Frustrating spins 1/2 on a 9-site fragment of the face-centred cubic lattice

All 9 sites have spin s = 1/2. H = Σ J Sᵢ·Sⱼ over 18 bonds:
J = 1 on 1–3, 1–4, 2–5, 3–5, 4–5, 5–6, 5–7, 5–8, 6–9, 7–9
J = x on 1–5, 2–3, 2–6, 3–6, 4–7, 4–8, 5–9, 7–8
As x rises from 0, bound the first point x* at which the ground state's total spin changes.

Bounds are rounded outwards (lower ones down, upper ones up), and the intercepts and slopes of the states' lines are rounded up. Percentages come from the printed bounds.

Write H = A + xB. For x ≤ 0, Lieb–Mattis applies to the sublattices {1,5,9} and {2,3,4,6,7,8}, of spins 3×1/2 = 3/2 and 6×1/2 = 3, so S = 3/2. Let E be the lowest energy with S = 3/2, and F that of the other 4 sectors. Certified diagonalization (<0.1 s) gives, at x = 0:
S | multiplets | energy ≥ | slope ⟨B⟩ ≤
1/2 | 42 | −3.382 | 0.754
3/2 | 48 | −3.827 | 1.506
5/2 | 27 | −2.548 | 1.629
7/2 | 8 | −1.082 | 1.317
9/2 | 1 | 2.499 | 2.001

Split B into solvable pieces, with S(…) summing spins:
  0.5 S(2,3,6)² ≥ 0.5×(1/2)×(3/2) = 0.375; likewise S(4,7,8)²
  S₅·S(1,9) ≥ −(1/2)×(1 + 1) = −1
Subtract the squares' s(s+1) terms, 3×0.75 = 2.25. So B ≥ 2×0.375 − 1 − 2.25 = −2.5. By Weyl, F ≥ −3.382 − 2.5x while E's state at x = 0 gives E ≤ −3.826 + 1.506x, so x* ≥ 0.444/4.006 ≥ 0.110.

E and F are concave, so they lie above their chords and below their states' lines ⟨A⟩ + x⟨B⟩. The spin holds while one of E's lines is under F's chords, and has changed once one of F's lines is under E's chords. A coarse scan first finds the spin changed at x = 0.5, so start there.
x = 0.5: E ≥ −3.239 with line −3.584 + 0.692x, and F ≥ −3.406 (S = 1/2) with line −2.965 − 0.879x.
  −3.826 + 1.506x minus F's chord is −0.444 at 0 and 0.333 at 0.5, so x* ≥ 0.5×0.444/0.777 ≥ 0.28.
  −2.965 − 0.879x minus E's chord is 0.862 at 0 and −0.1655 at 0.5, so x* ≤ 0.5×0.862/1.0275 ≤ 0.42.
x = 0.35: E ≥ −3.371 with line −3.735 + 1.045x, and F ≥ −3.33 (S = 1/2) with line −3.208 − 0.345x.
  [0, 0.35] is safe: at worst, at 0.35, −3.369 < −3.330.
  −3.735 + 1.045x minus F's chord is −0.03925 at 0.35 and 0.1935 at 0.5, so x* ≥ 0.35 + 0.15×0.03925/0.23275 ≥ 0.3752.
  −3.208 − 0.345x minus E's chord is 0.04225 at 0.35 and −0.1415 at 0.5, so x* ≤ 0.35 + 0.15×0.04225/0.18375 ≤ 0.3845.
x = 0.39: E ≥ −3.3299 with line −3.7053 + 0.9629x, and F ≥ −3.3443 (S = 1/2) with line −3.1856 − 0.4066x.
  −3.7053 + 0.9629x minus F's chord is −0.038285 at 0.35 and 0.014531 at 0.39, so x* ≥ 0.35 + 0.04×0.038285/0.052816 ≥ 0.3789.
  −3.1856 − 0.4066x minus E's chord is 0.04309 at 0.35 and −0.014274 at 0.39, so x* ≤ 0.35 + 0.04×0.04309/0.057364 ≤ 0.3801.

So 0.3789 ≤ x* ≤ 0.3801. The width is 0.32% of the lower end, and Weyl's bound reached 29% of that end. To first order in x, S = 1/2 would cross at (−3.382 + 3.827)/(1.506 − 0.754) ≈ 0.592. Classical spins start to cant near 0.279. Further diagonalization finds a ground state with S = 1/2 at x = 0.381, 0.5, 1, 1.5, 2, 3, 5 and 10.